An electron in a hexagonal nanocrystal with 13 facets

In nm, the crystal is cut out by z ≥ −6, x ≤ 5 and 2x + z ≤ 10, with their images under rotations by 60° about z. Bound the lowest eigenvalue λ of the continuum −∇² with hard walls, and the confinement energy 38.1λ/m meV for an effective mass of m = 0.25 electron masses.

Bounds are rounded outwards (lower ones down, upper ones up). Gaps, percentages and energies in meV come from the printed bounds.

facet | copies | corners | area | distance from (0, 0, −1) | copies×area/distance
z = −6 | 1 | (−5, −5√3/3, −6), (0, −10√3/3, −6), (5, −5√3/3, −6), (5, 5√3/3, −6), (0, 10√3/3, −6), (−5, 5√3/3, −6) | 50√3 | 5 | 10√3
x = 5 | 6 | (5, −5√3/3, −6), (5, 5√3/3, −6), (5, 5√3/3, 0), (5, −5√3/3, 0) | 20√3 | 5 | 24√3
2x + z = 10 | 6 | (5, −5√3/3, 0), (5, 5√3/3, 0), (0, 0, 10) | 25√15/3 | 11√5/5 | 250√3/11

The volume is 250√3/3 + 200√3 + 550√3/3 = 1400√3/3, and a ball of that volume has a lower level (Faber–Krahn), so λ ≥ 0.2955. A trial state that is constant on scaled copies of the surface gives λ ≤ π²Σ(area/distance)/(3×volume) ≈ π²×98.255/(3×808.29), at most 0.4000.

The section at height z has the area S = 50√3 for −6 ≤ z ≤ 0 and 50√3 − 10√3 z + √3 z²/2 for 0 ≤ z ≤ 10. By Faber–Krahn in the plane it costs at least V = (2.4048255…)²π/S, so the lowest level of −f″ + Vf is a lower bound. With each slab's least V, integrate −f″ + Vf = 0.304f downwards from f(10) = 0:

down to z | largest S | V ≥ | −f′/f
9 | 0.8660 | 20.9 | 4.54
8 | 3.464 | 5.24 | 2.24
7 | 7.794 | 2.33 | 1.46
6 | 13.86 | 1.31 | 1.05
5 | 21.65 | 0.839 | 0.795
4 | 31.18 | 0.582 | 0.607
3 | 42.44 | 0.428 | 0.459
2 | 55.43 | 0.327 | 0.331
1 | 70.148 | 0.259 | 0.214
0 | 86.60 | 0.209 | 0.095
−1 | 86.60 | 0.209 | −0.0033
−2 | 86.60 | 0.209 | −0.102
−3 | 86.60 | 0.209 | −0.223
−4 | 86.60 | 0.209 | −0.418
−5 | 86.60 | 0.209 | −0.908
−6 | 86.60 | 0.209 | −16.1

With no node, λ ≥ 0.304. Among states even under x → −x and y → −y, Liu's Crouzeix–Raviart bound (10840 faces) puts the first two levels above 0.302 and 0.527. Given the second, Lehmann–Goerisch turns each Ritz upper bound into a lower one, here with polynomials on 47 tetrahedra:

degree | functions | lower | upper | gap/upper | time
2 | 62 | 0.310 | 0.340 | 8.8% | 10 ms
3 | 209 | 0.32756 | 0.32837 | 0.25% | 20 ms
4 | 496 | 0.32798 | 0.32814 | 0.049% | 60 ms
6 | 1678 | 0.328068 | 0.328094 | 0.0079% | 0.2 s

With 0.328068 ≤ λ ≤ 0.328094, the energy is 49.9975 to 50.0016 meV, of which Faber–Krahn proves 90% and the slices 93%. The lowest level that is odd under x → −x lies in [0.6806, 0.6819], by the same method, so it is 53.72 to 53.93 meV higher.